Energy bounds for the spin-1 Heisenberg–XX chain with bronze-mean bonds

An infinite chain has spins Sₙ of length 1 (ħ = 1). A bond of type A adds Sₙ·Sₙ₊₁ to H, and one of type B adds 0.25 (SˣₙSˣₙ₊₁ + SʸₙSʸₙ₊₁). The letters are those of the infinite word that A → AAAB, B → A generates. Bound the ground-state energy per site, e.

Bounds are rounded outwards (lower ones down, upper ones up). Gaps come from the printed bounds.

The word begins AAABAAABAAABAAAABAAABAAA. The letter counts transform by [[3, 1], [1, 0]], with leading eigenvalue (3 + √13)/2, so A and B have frequencies (1 + √13)/6 and (5 − √13)/6. Counting longer words in the substituted ones gives theirs likewise. Share each term equally among the windows of three spins that hold it. H is the sum of the windows' operators, so e is at least the mean of their lowest levels.

bonds | frequency | operator | lowest level
AA | (−2 + √13)/3 | 0.5 S₁·S₂ + 0.5 S₂·S₃ | −1.5
AB | (5 − √13)/6 | 0.5 S₁·S₂ + 0.125 (Sˣ₂Sˣ₃ + Sʸ₂Sʸ₃) | −1.0388
BA | (5 − √13)/6 | 0.125 (Sˣ₁Sˣ₂ + Sʸ₁Sʸ₂) + 0.5 S₂·S₃ | −1.0388

So e ≥ −1.2857.

On four spins equal shares give −1.2882. Shares may depend on the word, if they still add up along the chain. These optimized and rounded ones do better:

bonds | frequency | operator | lowest level
AAA | (−3 + √13)/2 | 0.3 S₁·S₂ + 0.4 S₂·S₃ + 0.3 S₃·S₄ | −1.5170
AAB | (5 − √13)/6 | 0.3 S₁·S₂ + 0.7 S₂·S₃ + 0.15 (Sˣ₃Sˣ₄ + Sʸ₃Sʸ₄) | −1.6960
ABA | (5 − √13)/6 | 0 | 0
BAA | (5 − √13)/6 | 0.1 (Sˣ₁Sˣ₂ + Sʸ₁Sʸ₂) + 0.7 S₂·S₃ + 0.3 S₃·S₄ | −1.6517

So e ≥ −1.2374.

On five spins equal shares give −1.2425. These optimized and rounded ones do better:

bonds | frequency | operator | lowest level
AAAA | (−7 + 2√13)/3 | 0.2 S₁·S₂ + 0.3 S₂·S₃ + 0.3 S₃·S₄ + 0.2 S₄·S₅ | −1.4396
AAAB | (5 − √13)/6 | 0.2 S₁·S₂ + 0.5 S₂·S₃ + 0.8 S₃·S₄ + 0.15 (Sˣ₄Sˣ₅ + Sʸ₄Sʸ₅) | −2.3987
AABA | (5 − √13)/6 | 0 | 0
ABAA | (5 − √13)/6 | 0 | 0
BAAA | (5 − √13)/6 | 0.1 (Sˣ₁Sˣ₂ + Sʸ₁Sʸ₂) + 0.8 S₂·S₃ + 0.5 S₃·S₄ + 0.2 S₄·S₅ | −2.3617

So e ≥ −1.2077.

From above, cut the chain into blocks in symmetrized ground states, so that cut bonds average to zero. For example, open blocks have ground energies −2.000 for A, −0.354 for B, −4.646 for AAA, −3.274 for AAB and −4.028 for ABA. Optimized cuts give e ≤ −0.929 for blocks of up to 2 spins, −1.104 for 4, −1.16299 for 6, −1.165 for 8 and −1.169 for 10. With up to six, the main blocks are AAA (65% of the spins) and AAAA (35%). After 6 substitutions A and B become blocks of 1549 and 469 spins that tile the chain with the frequencies of A and B. On them, matrix-product states of bond dimension 16 have energies of at most −1821.05 and −551.65, so the mean energy over the mean length gives e ≤ −1.175.

In the optimized lower bounds below, each window may pass to the next any operator on their common spins, which can beat the shares printed above. A gap is the distance to −1.175, as a fraction of |e| ≈ 1.175.

spins | words | equal shares | gap | optimized | gap | time
3 | 3 | −1.2857 | 9.4% | −1.281 | 9.0% | 0.2 s
4 | 4 | −1.2882 | 9.6% | −1.235 | 5.1% | 0.7 s
5 | 5 | −1.2425 | 5.7% | −1.200 | 2.1% | 5 s

Hence −1.200 ≤ e ≤ −1.175. The lower bound comes from the optimized windows of five spins in this table, by a separate certificate that is not printed.